Two-electron density-matrix bounds for HPPPH with its H1–P1–P2–P3 dihedral at 150°, (7e, 7o)

The model geometry is planar C2v, with these bond lengths in Å: P1–P2, P2–P3 2.11; P1–H1, P3–H2 1.43. Angles: P3–P2–P1 98°, H1–P1–P2 93°. Dihedral: P3–P2–P1–H1 180°. From there the two halves turn rigidly about P1–P2, until the dihedral H1–P1–P2–P3 is 150°. H is the Coulomb Hamiltonian of 7 electrons in the 7 natural orbitals of a doublet CASSCF/def2-SVP solution, with 20 inner orbitals kept full. This finite model is defined by its integrals in double precision, and its lower bounds say nothing about the continuum.

Orbitals (main atomic weights):
1: σ(P3–H2); P3 3p 39%, H2 1s 37%
2: σ(P1–P2); P1 3p 39%, P2 3p 36%
3: π(P–P); P2 3p 49%, P3 3p 26%
4: nonbonding; P1 3p 50%, P3 3p 48%
5: π*(P–P); P2 3p 50%, P3 3p 26%
6: σ*(P1–P2); P1 3p 38%, P2 3p 34%
7: σ*(P3–H2); H2 1s 40%, P3 3p 38%

The determinant Φ with occupations |2221000⟩ and unpaired spins up lies at −1022.9947 hartree. E is H's lowest doublet eigenvalue, in millihartree (mEh) from there, and −E will be called the correlation energy. How closely does each positivity condition bound E, and what does it forbid?

Energy bounds are rounded outwards (lower ones down, upper ones up). The gaps and percentages that follow come from the printed numbers, and are rounded down where marked ≥.

⟨H⟩ is linear in the one- and two-electron density matrices (the moments), so its minimum under conditions that every state obeys is a lower bound, here certified in interval arithmetic. The minimizing moments are called the optimum. With annihilators a, occupations n = a†a and their total N, ⟨B†B⟩ ≥ 0 for any linear combination B of monomials aa (D), a†a† (Q) or a†a (G). For aaa (T1) or a†aa (T2), the three-electron terms cancel in ⟨B†B + BB†⟩ ≥ 0. With S_z = S = 1/2, the sum rules are ⟨X(N↑ − 4)⟩ = ⟨X(N↓ − 3)⟩ = ⟨XS₊⟩ = 0 for X = 1 or a†a. They fix 6 ↑↑, 12 ↑↓ and 3 ↓↓ electron pairs, and 3, 12 and 6 hole pairs. The 1,743 distinct moments fill blocks of these sizes.
operators | size
D, Q, ΔS_z = 0 | 49
D, Q, ΔS_z = ±1 | 21
G, ΔS_z = 0 | 98
G, ΔS_z = ±1 | 49
T1, ΔS_z = ±1/2 | 147
T1, ΔS_z = ±3/2 | 35
T2, ΔS_z = ±1/2 | 490
T2, ΔS_z = ±3/2 | 147

H couples Φ by V = 79 mEh to a function with occupations |2211100⟩ that lies Δ = 261 above it, so those two alone reach about Δ/2 − √(V² + Δ²/4) = −22. Full CI (784 doublet functions) gives a state Ψ with the leading weights |2221000⟩ 0.860, |2211100⟩ 0.076, |2201200⟩ 0.032, |2111110⟩ 0.0049, |0221002⟩ 0.0041, |2021020⟩ 0.0041 and occupations 1.977, 1.971, 1.847, 1.000, 0.153, 0.028, 0.023. Ψ proves E ≤ −74.1457 and is numerically exact, so a lower bound's gap to that is its own slack. Among cheaper upper bounds, CISD (169 functions) gives −69.6, CISDT (465 functions) gives −72.24 and CISDTQ (705 functions) gives −74.092, with excitations counted by orbital occupations.

In the ladder, Pauli caps each spin orbital at one electron. An eigenvalue is the least value of a condition's mean square over B with coefficients of norm 1, and the last column has those below −10⁻⁵ of the next two conditions, at each optimum.
conditions | E ≥ | gap | gap over −E | seconds | eigenvalues
D | −2708 | 2633.8543 | 3552% | 1.2 | Q −2.5, G −8.9
D+Pauli | −1776 | 1701.8543 | 2295% | 1.5 | Q −1.0, G −4.6
DQ | −267.4 | 193.2543 | 261% | 1.2 | G −1.4, T1 −0.42
DG | −80.06 | 5.9143 | 8.0% | 1.9 | Q −0.023, T1 −0.023
DQG | −78.78 | 4.6343 | 6.3% | 2.1 | T1 −0.0073, T2 −0.011
DQG+T1 | −75.148 | 1.0023 | 1.4% | 3.4 | T2 −0.0028
DQG+T2 | −74.2939 | 0.1482 | 0.20% | 24 | T1 −0.00003
DQG+T1+T2 | −74.2926 | 0.1469 | 0.20% | 28 | –

D alone lets orbital 2 [σ(P1–P2)] hold 3.42 electrons, and Pauli closes 35% of the D gap.

The D+Pauli optimum violates Q, for example on orbitals 2 [σ(P1–P2)] and 4 [nonbonding]. For B = a†₂↑a†₄↑, B†B = (1−n₂↑)(1−n₄↑) = 1 − n₂↑ − n₄↑ + n₂↑n₄↑ has the mean 0.001 in Ψ, but −0.769 in that optimum. In all, Q closes 89% of the D+Pauli gap. Imposing this inequality alone gains next to nothing. All of Q on these 2 orbitals gives E ≥ −1766, or 0.7% of the gain from Q.

The DQ optimum violates G, for example on orbitals 1 [σ(P3–H2)], 3 [π(P–P)] and 4 [nonbonding]. Take B₁ = a†₃↑a₁↓ and B₂ = a†₄↑a₁↓.
rounded mean of | Ψ | DQ
B₁†B₁ = n₁↓(1−n₃↑) = n₁↓ − n₁↓n₃↑ | 0.048 | 0.035
B₂†B₂ = n₁↓(1−n₄↑) = n₁↓ − n₁↓n₄↑ | 0.054 | 0.029
B₁†B₂ = −n₁↓a†₄↑a₃↑ | 0.002 | 0.163
In the last column the cross term's size exceeds the Cauchy–Schwarz limit √(0.035×0.029) = 0.032. For B = B₁ − B₂, ⟨B†B⟩ = 0.035 + 0.029 − 2×0.163 = −0.262, against 0.098 in Ψ. In all, G closes 98% of the DQ gap. Imposing this 2×2 block alone gains next to nothing. All of G on these 3 orbitals gives E ≥ −266.7, or 0.4% of the gain from G.

The DG optimum violates Q, for example on orbitals 1 [σ(P3–H2)], 3 [π(P–P)], 4 [nonbonding] and 5 [π*(P–P)]. Take B₁ = a†₄↓a†₅↑, B₂ = a†₃↓a†₄↑ and B₃ = a†₁↑a†₁↓.
rounded mean of | Ψ | DG
B₁†B₁ = (1−n₄↓)(1−n₅↑) = 1 − n₄↓ − n₅↑ + n₄↓n₅↑ | 0.8940 | 0.8900
B₂†B₂ = (1−n₃↓)(1−n₄↑) = 1 − n₃↓ − n₄↑ + n₃↓n₄↑ | 0.0523 | 0.0538
B₃†B₃ = (1−n₁↑)(1−n₁↓) = 1 − n₁↑ − n₁↓ + n₁↑n₁↓ | 0.0067 | 0.0092
B₁†B₂ = a₅↑a₄↓a†₃↓a†₄↑ = a†₃↓a†₄↑a₅↑a₄↓ | 0.2133 | 0.2145
B₁†B₃ = a₅↑a₄↓a†₁↑a†₁↓ = a†₁↑a†₁↓a₅↑a₄↓ | −0.0027 | −0.0382
B₂†B₃ = a₄↑a₃↓a†₁↑a†₁↓ = a†₁↑a†₁↓a₄↑a₃↓ | −0.0007 | 0.0027
For B = B₁ − 3B₂ + 2B₃, the last column gives ⟨B†B⟩ = 0.8900 + 9×0.0538 + 4×0.0092 − 6×0.2145 − 4×0.0382 − 12×0.0027 = −0.0612, against 0.1093 in Ψ. In all, Q closes 22% of the DG gap. Imposing this 3×3 block alone gives E ≥ −80.04, or 1.6% of the gain from Q. All of Q on these 4 orbitals gives E ≥ −79.79, or 21% of that gain.

The DQG optimum violates T1, for example on orbitals 1 [σ(P3–H2)], 6 [σ*(P1–P2)] and 7 [σ*(P3–H2)]. For B = a₇↓a₆↓a₁↓ (braces are anticommutators), {B†, B} = n₁↓n₆↓n₇↓ + (1−n₁↓)(1−n₆↓)(1−n₇↓) = 1 − n₁↓ − n₆↓ − n₇↓ + n₁↓n₆↓ + n₁↓n₇↓ + n₆↓n₇↓ has the mean 0.0006 in Ψ, but −0.0020 in that optimum. In all, T1 closes 78% of the DQG gap. Imposing this inequality alone gives E ≥ −78.75, or 0.8% of the gain from T1. All of T1 on these 3 orbitals gives E ≥ −78.74, or 1.1% of that gain.

The DQG optimum violates T2, for example on orbitals 1 [σ(P3–H2)], 2 [σ(P1–P2)], 6 [σ*(P1–P2)] and 7 [σ*(P3–H2)]. Take B₁ = a†₁↑a₆↓a₁↓ and B₂ = a†₂↑a₇↓a₁↓.
rounded mean of | Ψ | DQG
{B₁†, B₁} = (1−n₁↑)n₁↓n₆↓ + n₁↑(1−n₁↓)(1−n₆↓) = n₁↑ − n₁↑n₁↓ − n₁↑n₆↓ + n₁↓n₆↓ | 0.0041 | 0.0012
{B₂†, B₂} = n₁↓(1−n₂↑)n₇↓ + (1−n₁↓)n₂↑(1−n₇↓) | 0.0037 | 0.0010
{B₁†, B₂} = −[n₁↓ + (1−n₁↓)]a†₂↑a†₆↓a₇↓a₁↑ = −a†₂↑a†₆↓a₇↓a₁↑ | −0.0027 | −0.0024
In the last column the cross term's size exceeds the Cauchy–Schwarz limit √(0.0012×0.0010) = 0.0011. For B = B₁ + B₂, ⟨B†B + BB†⟩ = 0.0012 + 0.0010 − 2×0.0024 = −0.0026, against 0.0024 in Ψ. In all, T2 closes 97% of the DQG gap. Imposing this 2×2 block alone gains next to nothing. All of T2 on these 4 orbitals gives E ≥ −78.29, or 11% of the gain from T2.

T2 closes 85% of the DQG+T1 gap. Its eigenvalue −0.0028 at that optimum belongs to B = 0.30 n₇↑a₁↑ − 0.29 a†₁↓a₂↓a₂↑ + 0.28 n₇↓a₁↑ − 0.24 a†₆↑a₇↑a₂↑ − 0.22 n₆↑a₂↑ + …

The optima's moments, here and above, are uncertified. In this selection, n with no arrow counts both spins, and S is an orbital's spin.
rounded mean of | Ψ | DQG+T1+T2 | DQG+T1 | DQG | DQ
n₁ | 1.977 | 1.977 | 1.978 | 1.975 | 1.282
n₂ | 1.971 | 1.971 | 1.968 | 1.966 | 1.337
n₃ | 1.847 | 1.847 | 1.846 | 1.840 | 1.318
n₄ | 1.000 | 1.000 | 1.001 | 1.001 | 1.001
n₅ | 0.153 | 0.153 | 0.154 | 0.160 | 0.703
n₆ | 0.028 | 0.029 | 0.030 | 0.032 | 0.601
n₇ | 0.023 | 0.023 | 0.023 | 0.025 | 0.758
a†₅↑a†₅↓a₃↓a₃↑ | −0.169 | −0.169 | −0.169 | −0.171 | −0.176
a†₆↑a†₆↓a₂↓a₂↑ | −0.070 | −0.071 | −0.073 | −0.077 | −0.217
a†₇↑a†₇↓a₁↓a₁↑ | −0.069 | −0.068 | −0.068 | −0.069 | −0.126
S₃·S₄ | −0.039 | −0.039 | −0.039 | −0.040 | 0.020
S₄·S₅ | −0.039 | −0.039 | −0.039 | −0.039 | 0.074

So −74.2926 ≤ E ≤ −74.1457. CISD provably holds at least 69.6/78.78 ≥ 88.3% of the correlation energy by DQG, and 69.6/74.2926 ≥ 93.6% by DQG+T1+T2.